The order of the levels of a charge screened by a Gaussian cloud

In the continuum in three dimensions, H = −½∇² + V(r) in atomic units, with V(r) = −erfc(0.005r)/r. A level's label starts with its number of radial nodes plus ℓ + 1. In what order do the lowest levels come, and how short a proof does each step have?

Bounds are rounded outwards (lower ones down, upper ones up), and each staircase's heights away from the curve that it bounds, sometimes with an extra margin. Gaps between levels come from the printed numbers.

At a fixed energy ε, w = √r times the radial function obeys w″ = Qw in the variable ln r, with Q = (ℓ + ½)² + 2r²(V − ε). By Sturm's theorem its zeros count the sector's levels below ε, and raising Q can only remove zeros. So a staircase above Q can prove that one level is below ε, and a staircase below Q that the next is above. The table lists consecutive levels from a validated integration, with the running number of states, not counting spin. It then gives the gap to the next level, between the middles of their intervals and relative to the lower one's binding energy, a separating ε, and the fewest steps found for the two staircases, with at most 60 each and round radii.

level | E between | states | gap | ε | steps
1s | −0.4944 and −0.4943 | 1 | 76% | −0.23 | 5 + 4
2s | −0.11936008 and −0.11936007 | 2 | 0.00047% | – | none found
2p | −0.11935952 and −0.11935951 | 5 | 58% | −0.08 | 5 + 7
3s | −0.04992338 and −0.04992337 | 6 | 0.0025% | – | none found
3p | −0.04992211 and −0.04992210 | 9 | 0.0051% | – | none found
3d | −0.04991958 and −0.04991957 | 14 | 49% | −0.038 | 6 + 9
4s | −0.02563840 and −0.02563839 | 15 | 0.0087% | – | none found
4p | −0.02563617 and −0.02563616 | 18 | 0.017% | – | none found
4d | −0.02563170 and −0.02563169 | 23 | – | – | –

On a step of height ±k², let a be k times its length in ln r. Then y = w′/w becomes k(y + k tanh a)/(k + y tanh a) for +k², and k(y − k tan a)/(k + y tan a) for −k². A finite first step starts w at y = k, and the last step adds a zero if it's entered with y < −k. A wall is an infinitely high step, which starts w at zero or ends the count. Each row gives the radius where a step ends, its height (proved in interval arithmetic), a, the new y and the zeros so far. The proof itself uses unrounded a and y.

For 1s < −0.23, Q = 0.25 + 0.46r² − 2r erfc(0.005r), and a staircase above Q must give at least one zero:
r | height | a | y | zeros
0.38 | 0.26 | – | 0.5099 | 0
0.94 | −0.44 | 0.6008 | 0.03624 | 0
3.3 | −1.21 | 1.381 | −4.865 | 0
6.3 | 6.36 | 1.631 | 3.215 | 1
∞ | wall | – | – | 1

For 2s > −0.23, Q = 0.25 + 0.46r² − 2r erfc(0.005r), and a staircase below Q must give at most one zero:
r | height | a | y | zeros
0.105 | 0.04 | – | 0.2000 | 0
0.44 | −0.54 | 1.053 | −0.7375 | 0
5.2 | −1.88 | 3.386 | −1.247 | 1
∞ | 2.59 | – | k ≈ 1.609 | 1

For 2p < −0.08, Q = 2.25 + 0.16r² − 2r erfc(0.005r), and a staircase above Q must give at least one zero:
r | height | a | y | zeros
1.7 | 2.26 | – | 1.503 | 0
3.1 | −0.65 | 0.4844 | 0.5447 | 0
8.6 | −2.28 | 1.541 | −3.821 | 0
14.5 | 9.26 | 1.590 | 6.571 | 1
∞ | wall | – | – | 1

For 3s > −0.08, Q = 0.25 + 0.16r² − 2r erfc(0.005r), and a staircase below Q must give at most two zeros:
r | height | a | y | zeros
0.09 | 0.07 | – | 0.2646 | 0
0.3 | −0.34 | 0.7020 | −0.1652 | 0
0.69 | −1.05 | 0.8535 | −1.644 | 0
2.6 | −3.8 | 2.586 | −0.2844 | 1
10.5 | −5.59 | 3.300 | −0.6758 | 2
14 | −1.87 | 0.3934 | −1.564 | 2
∞ | 5.81 | – | k ≈ 2.410 | 2

For 3d < −0.038, Q = 6.25 + 0.076r² − 2r erfc(0.005r), and a staircase above Q must give at least one zero:
r | height | a | y | zeros
3.4 | 6.26 | – | 2.502 | 0
5.4 | 0.46 | 0.3138 | 1.277 | 0
7.4 | −2 | 0.4456 | 0.4202 | 0
15.5 | −3.77 | 1.436 | −5.347 | 0
26 | 13.22 | 1.881 | 4.647 | 1
∞ | wall | – | – | 1

For 4s > −0.038, Q = 0.25 + 0.076r² − 2r erfc(0.005r), and a staircase below Q must give at most three zeros:
r | height | a | y | zeros
0.073 | 0.1 | – | 0.3162 | 0
0.22 | −0.2 | 0.4934 | 0.05489 | 0
0.48 | −0.7 | 0.6527 | −0.5568 | 0
0.89 | −1.5 | 0.7562 | −2.998 | 0
2.55 | −4.3 | 2.183 | −0.01407 | 1
3.8 | −6.1 | 0.9852 | −3.771 | 1
19.5 | −11.3 | 5.498 | −0.1920 | 3
25.5 | −5.6 | 0.6348 | −2.058 | 3
∞ | 5.9 | – | k ≈ 2.429 | 3